Two strictly correlated electrons in a nanocrystal of 15 cubes

In continuous space, the density ρ is constant on unit cubes, listed with their lowest corners: A (2,2,0) 0.1, B (1,0,1) 0.05, C (2,0,1) 0.1, D (3,0,1) 0.05, E (2,1,1) 0.2, F (1,2,1) 0.2, G (2,2,1) 0.25, H (1,3,1) 0.1, J (2,3,1) 0.1, K (1,2,2) 0.2, L (2,2,2) 0.25, M (3,2,2) 0.15, P (0,2,3) 0.05, Q (1,2,3) 0.1, R (2,2,3) 0.1. Pairs at distance d repel with w = 1/d. V is the least mean repulsion of any plan, a joint distribution of the 2 positions with density ρ.

Bounds on V are rounded outwards (lower ones down, upper ones up). Gaps come from the printed numbers.

With ∫rρ = (4.45, 4.6, 4) and ∫r²ρ = 32.20, the mean d² of a pair is at most 2(32.20 − 56.96/2) = 7.44, which would need a fixed centre of mass. As w is falling and convex in d², V ≥ 0.366.

A plan on cell centres becomes a continuous one, with the same distances, when all particles slide together across their cells. This one gives V ≤ 0.472:
probability | cells | d² | repulsion, rounded
0.1 | AK | 5 | 0.447
0.05 | BL | 6 | 0.408
0.1 | CL | 5 | 0.447
0.05 | DK | 9 | 0.333
0.05 | EH | 5 | 0.447
0.1 | EJ | 4 | 0.500
0.05 | EK | 3 | 0.577
0.05 | FL | 2 | 0.707
0.15 | FM | 5 | 0.447
0.05 | GP | 8 | 0.354
0.1 | GQ | 5 | 0.447
0.1 | GR | 4 | 0.500
0.05 | HL | 3 | 0.577

For a lower bound, take any plan and round each coordinate up or down at random, independently and without bias, to a mesh of spacing h. That adds a variance of h²/6 on average, so if w″ ≤ κ the repulsion rises by at most κh²/6 for each pair and axis, or κh²/2 in all. Lowering 1/d to (3c² − d²)/(2c³) for d < c makes κ = 2/c³. Whatever the plan, each cell's weight goes equally to its corners, giving node occupations m. So for any potential u on the nodes, the rounded plan costs at least the mesh bound, Σmu + min(repulsion − Σu), minimized over all their configurations. For h = 1 and c = 2.6, with an optimal u rounded:
y = 2, z = 0, x = 2, 3: m = 0.0125, 0.0125; u = 0.105, 0.088
y = 3, z = 0, x = 2, 3: m = 0.0125, 0.0125; u = 0.088, 0.073
y = 0, z = 1, x = 1, 2, 3, 4: m = 0.00625, 0.01875, 0.01875, 0.00625; u = 0.028, 0.049, 0.034, 0
y = 1, z = 1, x = 1, 2, 3, 4: m = 0.00625, 0.04375, 0.04375, 0.00625; u = 0.095, 0.148, 0.128, 0.066
y = 2, z = 1, x = 1, 2, 3: m = 0.025, 0.09375, 0.06875; u = 0.148, 0.221, 0.187
y = 3, z = 1, x = 1, 2, 3: m = 0.0375, 0.09375, 0.05625; u = 0.133, 0.206, 0.177
y = 4, z = 1, x = 1, 2, 3: m = 0.0125, 0.025, 0.0125; u = 0.07, 0.12, 0.105
y = 0, z = 2, x = 1, 2, 3, 4: m = 0.00625, 0.01875, 0.01875, 0.00625; u = 0.039, 0.066, 0.049, 0.01
y = 1, z = 2, x = 1, 2, 3, 4: m = 0.00625, 0.04375, 0.04375, 0.00625; u = 0.115, 0.182, 0.167, 0.086
y = 2, z = 2, x = 1, 2, 3, 4: m = 0.05, 0.1375, 0.10625, 0.01875; u = 0.189, 0.281, 0.249, 0.13
y = 3, z = 2, x = 1, 2, 3, 4: m = 0.0625, 0.1375, 0.09375, 0.01875; u = 0.172, 0.253, 0.224, 0.113
y = 4, z = 2, x = 1, 2, 3: m = 0.0125, 0.025, 0.0125; u = 0.091, 0.134, 0.12
y = 2, z = 3, x = 0, 1, 2, 3, 4: m = 0.00625, 0.04375, 0.08125, 0.0625, 0.01875; u = 0.053, 0.142, 0.214, 0.186, 0.113
y = 3, z = 3, x = 0, 1, 2, 3, 4: m = 0.00625, 0.04375, 0.08125, 0.0625, 0.01875; u = 0.038, 0.132, 0.191, 0.171, 0.098
y = 2, z = 4, x = 0, 1, 2, 3: m = 0.00625, 0.01875, 0.025, 0.0125; u = 0.014, 0.076, 0.096, 0.081
y = 3, z = 4, x = 0, 1, 2, 3: m = 0.00625, 0.01875, 0.025, 0.0125; u = 0.004, 0.066, 0.081, 0.066
Rounded down, Σmu is 0.3473 and the minimum is 0.0135, with particles at (3, 2, 2) and (1, 4, 2).

Finer meshes, with upper bounds from sliding plans across cells of side h (the best of which stands for V in gap/V), give
h | nodes | c | mesh bound | κh²/2, rounded up | V ≥ | V ≤ | gap/V | time
1 | 58 | 2.6 | 0.360 | 0.057 | 0.303 | 0.472 | 41% | 0.03 s
1/2 | 261 | 2.4 | 0.392 | 0.019 | 0.373 | 0.421 | 12% | 0.1 s
1/3 | 700 | 2.4 | 0.3973 | 0.0081 | 0.3892 | 0.4131 | 5.8% | 0.7 s
1/4 | 1465 | 2.3 | 0.4015 | 0.0052 | 0.3963 | 0.4106 | 3.5% | 3 s

Averages over the finest plan (uncertified):
one electron in | its partner's position | distance
A, around (2.5, 2.5, 0.5) | (2.1, 2.4, 2.8) | 2.4
B, around (1.5, 0.5, 1.5) | (2.7, 2.8, 2.0) | 2.7
C, around (2.5, 0.5, 1.5) | (2.2, 2.9, 2.0) | 2.6
D, around (3.5, 0.5, 1.5) | (1.9, 2.6, 2.0) | 2.8
E, around (2.5, 1.5, 1.5) | (1.9, 3.2, 2.4) | 2.4
F, around (1.5, 2.5, 1.5) | (3.3, 2.3, 2.6) | 2.4
G, around (2.5, 2.5, 1.5) | (1.6, 2.0, 3.1) | 2.6
H, around (1.5, 3.5, 1.5) | (2.7, 1.7, 2.0) | 2.4
J, around (2.5, 3.5, 1.5) | (2.1, 1.5, 2.0) | 2.4
K, around (1.5, 2.5, 2.5) | (3.0, 2.1, 1.4) | 2.4
L, around (2.5, 2.5, 2.5) | (1.9, 2.0, 1.1) | 2.4
M, around (3.5, 2.5, 2.5) | (1.4, 2.4, 1.7) | 2.4
P, around (0.5, 2.5, 3.5) | (2.6, 2.3, 1.8) | 2.8
Q, around (1.5, 2.5, 3.5) | (2.5, 2.3, 1.3) | 2.5
R, around (2.5, 2.5, 3.5) | (2.1, 2.4, 1.2) | 2.4